The order of the levels of a one-electron model of W²⁺

In the continuum in three dimensions, H = −½∇² + V(r) in atomic units, with V(r) = −(3 + 71/(1 + 4.3(e^(1.4r) − 1)))/r. The parameters are round model values. A level's label starts with its number of radial nodes plus ℓ + 1. In what order do the bound levels come, as 72 spin-½ particles fill them, and how short a proof does each step have?

Bounds are rounded outwards (lower ones down, upper ones up), and each staircase's heights away from the curve that it bounds, sometimes with an extra margin. Gaps between levels come from the printed numbers.

At a fixed energy ε, w = √r times the radial function obeys w″ = Qw in the variable ln r, with Q = (ℓ + ½)² + 2r²(V − ε). By Sturm's theorem its zeros count the sector's levels below ε, and raising Q can only remove zeros. So a staircase above Q can prove that one level is below ε, and a staircase below Q that the next is above. The table lists consecutive levels from a validated integration, leaving out the deepest, with the running number of states. It then gives the gap to the next level, between the middles of their intervals and relative to the lower one's binding energy, a separating ε, and the fewest steps found for the two staircases, with at most 60 each and round radii.

level | E between | states | gap | ε | steps
4s | −20.51 and −20.50 | 30 | 15% | – | none found
4p | −17.42 and −17.41 | 36 | 33% | −13 | 26 + 44
4d | −11.68 and −11.67 | 46 | 63% | −7 | 12 + 5
4f | −4.2865 and −4.2864 | 60 | 1.0% | – | none found
5s | −4.2433 and −4.2432 | 62 | 24% | – | none found
5p | −3.221 and −3.220 | 68 | 51% | −2.1 | 24 + 24
5d | −1.565 and −1.564 | 78 | 37% | −1.3 | 44 + 44
6s | −0.9887 and −0.9886 | 80 | 24% | – | none found
6p | −0.7491 and −0.7490 | 86 | 41% | −0.53 | 18 + 19
6d | −0.4402 and −0.4401 | 96 | – | – | –
In this model the 72 particles leave six places free in 5d.

Two of these pairs of staircases are written out below. On a step of height ±k², let a be k times its length in ln r. Then y = w′/w becomes k(y + k tanh a)/(k + y tanh a) for +k², and k(y − k tan a)/(k + y tan a) for −k². A finite first step starts w at y = k, and the last step adds a zero if it's entered with y < −k. A wall is an infinitely high step, which starts w at zero or ends the count. Each row gives the radius where a step ends, its height (proved in interval arithmetic), a, the new y and the zeros so far. The proof itself uses unrounded a and y.

For 4d < −7, Q = 6.25 − 6r + 14r² − 1420r/(43e^(1.4r) − 33), and a staircase above Q must give at least two zeros:
r | height | a | y | zeros
0.043 | 6.26 | – | 2.502 | 0
0.067 | 1.2 | 0.4858 | 1.476 | 0
0.088 | −0.77 | 0.2392 | 0.8948 | 0
0.11 | −2.16 | 0.3280 | 0.3270 | 0
0.14 | −3.34 | 0.4407 | −0.4934 | 0
0.205 | −4.61 | 0.8188 | −3.698 | 0
0.51 | −6.37 | 2.300 | −0.3313 | 1
0.62 | −4.76 | 0.4261 | −1.420 | 1
0.74 | −2.44 | 0.2764 | −2.509 | 1
0.92 | 1.95 | 0.3040 | −4.464 | 1
1.35 | 16.05 | 1.536 | 52.08 | 2
∞ | wall | – | – | 2

For 4f > −7, Q = 12.25 − 6r + 14r² − 1420r/(43e^(1.4r) − 33), and a staircase below Q must give no zeros:
r | height | a | y | zeros
0.13 | 1.77 | – | 1.330 | 0
0.2 | −0.28 | 0.2279 | 0.7628 | 0
0.6 | −1.51 | 1.350 | −1.251 | 0
0.9 | 0.89 | 0.3825 | −1.758 | 0
∞ | 7.41 | – | k ≈ 2.722 | 0

For 6p < −0.53, Q = 2.25 − 6r + 1.06r² − 1420r/(43e^(1.4r) − 33), and a staircase above Q must give at least five zeros:
r | height | a | y | zeros
0.0165 | 2.3 | – | 1.517 | 0
0.0235 | 0.1 | 0.1118 | 1.012 | 0
0.03 | −0.8 | 0.2184 | 0.6499 | 0
0.038 | −1.5 | 0.2895 | 0.2461 | 0
0.046 | −2.3 | 0.2897 | −0.1965 | 0
0.058 | −3.1 | 0.4081 | −1.006 | 0
0.125 | −4.1 | 1.555 | 4.243 | 1
0.17 | −8.2 | 0.8805 | 0.2774 | 1
0.32 | −9.9 | 1.990 | 9.143 | 2
0.98 | −12.8 | 4.004 | 1.246 | 3
1.45 | −11.2 | 1.311 | −4.727 | 3
2.85 | −8 | 1.911 | 0.5695 | 4
3.5 | −6.6 | 0.5278 | −0.8219 | 4
4.2 | −4.6 | 0.3910 | −2.026 | 4
5.1 | −0.9 | 0.1842 | −3.659 | 4
6.3 | 6.5 | 0.5387 | −8.182 | 4
9.3 | 38.2 | 2.407 | 6.945 | 5
∞ | wall | – | – | 5

For 6d > −0.53, Q = 6.25 − 6r + 1.06r² − 1420r/(43e^(1.4r) − 33), and a staircase below Q must give at most three zeros:
r | height | a | y | zeros
0.045 | 0.98 | – | 0.9899 | 0
0.057 | −0.06 | 0.05790 | 0.7905 | 0
0.068 | −0.91 | 0.1683 | 0.5509 | 0
0.081 | −1.82 | 0.2360 | 0.2062 | 0
0.094 | −2.63 | 0.2414 | −0.1872 | 0
0.11 | −3.51 | 0.2945 | −0.7791 | 0
0.13 | −4.45 | 0.3524 | −1.799 | 0
0.165 | −5.78 | 0.5732 | −6.482 | 0
0.33 | −8.91 | 2.069 | −0.1993 | 1
0.9 | −9.78 | 3.138 | −0.1869 | 2
1.75 | −9.07 | 2.003 | 5.594 | 3
2.25 | −6.35 | 0.6333 | 1.424 | 3
2.75 | −5.18 | 0.4567 | 0.2336 | 3
3.3 | −4.2 | 0.3736 | −0.5455 | 3
3.9 | −3.09 | 0.2937 | −1.189 | 3
4.6 | −1.58 | 0.2075 | −1.815 | 3
5.7 | 0.83 | 0.1953 | −2.661 | 3
7.7 | 6.42 | 0.7620 | −3.177 | 3
∞ | 22.89 | – | k ≈ 4.784 | 3